Charge transfer with three strictly correlated electrons on 7 sites of a triangular lattice

A finite lattice model has three electrons, at most two per site. Along two unit vectors at 60°, the sites are A (3,0), B (4,0), C (1,1), D (2,1), E (3,1), F (4,1), G (0,2):

      A B
   C D E F
  G

The gate-screened pair energy 200(1/r − 1/√(r² + 4)) is rounded to w = 111, 40, 29, 15, 11, 8, 7 at squared distances r² = 1, 3, 4, 7, 9, 12, 13. A pair on one site has w = 330. For 0 ≤ x ≤ 0.7 the mean occupations are ρ = A 0.4, B 0.5, C 0.7 − x, D 0.5, E 0.6, F x, G 0.3. A plan is a mixture of configurations (lists of occupied sites) with these means, and V(x) is the least mean repulsion of any plan.

The pair energies are
    A   B   C   D   E   F   G
A 330 111  40 111 111  40  15
B     330  15  40 111 111   8
C         330 111  29  11 111
D             330 111  29  40
E                 330 111  15
F                     330   7
G                         330

Lower bounds. For a potential u on the sites, let c be the least of repulsion minus summed u over the 77 configurations. Averaging over a plan gives V(x) ≥ c + Σ u_i ρ_i(x), a line of slope u_F − u_C. Each u below is optimal at the stated x, and a configuration that attains c is in brackets.
1. At x = 0, u = (107, 82, 78, 171, 160, 67, 0) has c = 180 − 345 = −165 (ACE) and Σuρ = 319.9 − 11x, so V ≥ 154.9 − 11x.
2. At x = 0.7, u = (132, 132, 21, 121, 203, 128, 0) has c = 180 − 381 = −201 (ADF) and Σuρ = 315.8 + 107x, so V ≥ 114.8 + 107x.
3. Lines 1 and 2 cross at x ≈ 0.34, where u = (104, 96, 22, 129, 174, 84, 0) has c = 180 − 317 = −137 (ADF) and Σuρ = 273.9 + 62x, so V ≥ 136.9 + 62x.
4. Lines 1 and 3 cross at x ≈ 0.25, where u = (104, 79, 39, 129, 157, 67, 0) has c = 180 − 300 = −120 (ACE) and Σuρ = 267.1 + 28x, so V ≥ 147.1 + 28x.
5. Lines 2 and 3 cross at x ≈ 0.49, where u = (104, 97, 21, 128, 175, 86, 0) has c = 180 − 318 = −138 (ADF) and Σuρ = 273.8 + 65x, so V ≥ 135.8 + 65x.
6. Lines 3 and 5 cross at x ≈ 0.37, where u = (104, 97, 21, 128, 174, 85, 0) has c = 180 − 317 = −137 (ADF) and Σuρ = 273.2 + 64x, so V ≥ 136.2 + 64x.

Upper bounds. At both ends, and wherever the highest line changes, a plan attains it:
x = 0: 0.4 ACE + 0.2 BCD + 0.2 BDG + 0.1 BCE + 0.1 DEG costs 0.4·180 + 0.2·166 + 0.2·88 + 0.1·155 + 0.1·166 = 154.9.
Lines 1 and 4, x = 7.8/39 = 0.2: 0.3 BCE + 0.2 ACE + 0.2 ADF + 0.2 BDG + 0.1 DEG costs 0.3·155 + 0.2·180 + 0.2·180 + 0.2·88 + 0.1·166 = 152.7.
Lines 4 and 3, x = 10.2/34 = 0.3: 0.4 BCE + 0.3 ADF + 0.1 AEG + 0.1 BDG + 0.1 DEG costs 0.4·155 + 0.3·180 + 0.1·141 + 0.1·88 + 0.1·166 = 155.5.
Lines 3 and 6, x = 0.7/2 = 0.35: 0.35 BCE + 0.25 ADF + 0.15 AEG + 0.1 BDE + 0.1 DFG + 0.05 BDG costs 0.35·155 + 0.25·180 + 0.15·141 + 0.1·262 + 0.1·76 + 0.05·88 = 158.6.
Lines 6 and 5, x = 0.4: 0.3 ADF + 0.3 BCE + 0.1 AEG + 0.1 BDE + 0.1 BEG + 0.1 DFG costs 0.3·180 + 0.3·155 + 0.1·141 + 0.1·262 + 0.1·134 + 0.1·76 = 161.8.
Lines 5 and 2, x = 21/42 = 0.5: 0.4 ADF + 0.3 BEG + 0.2 BCE + 0.1 DEF costs 0.4·180 + 0.3·134 + 0.2·155 + 0.1·251 = 168.3.
x = 0.7: 0.3 BEG + 0.2 ADF + 0.2 AEF + 0.2 BDF + 0.1 DEF costs 0.3·134 + 0.2·180 + 0.2·262 + 0.2·180 + 0.1·251 = 189.7.
Mixing neighbouring plans attains it in between, so V is exact throughout. Its greatest sag below its end-to-end chord is 14.31, and relative to that the largest gap was 48% with 2 lines, 13% with 3, 2.6% with 4 and 0.23% with 5.

At a kink two potentials are optimal, so their difference stops a combination of counts n from fluctuating:
x | slope | in every optimal plan
0.2 | −11 → 28 | n(FG) − 12n(C) − 13n(D) = −12, and also n(CD) = 1
0.3 | 28 → 62 | n(BEF) − n(C) = 1
0.35 | 62 → 64 | n(BF) − n(CD) = 0
0.4 | 64 → 65 | n(EF) = 1
0.5 | 65 → 107 | 6n(F) + 5n(B) + 4n(AE) − n(D) = 9, and also n(BF) = 1
For any bias b between 65 and 107, V(x) − bx is least at x = 0.5.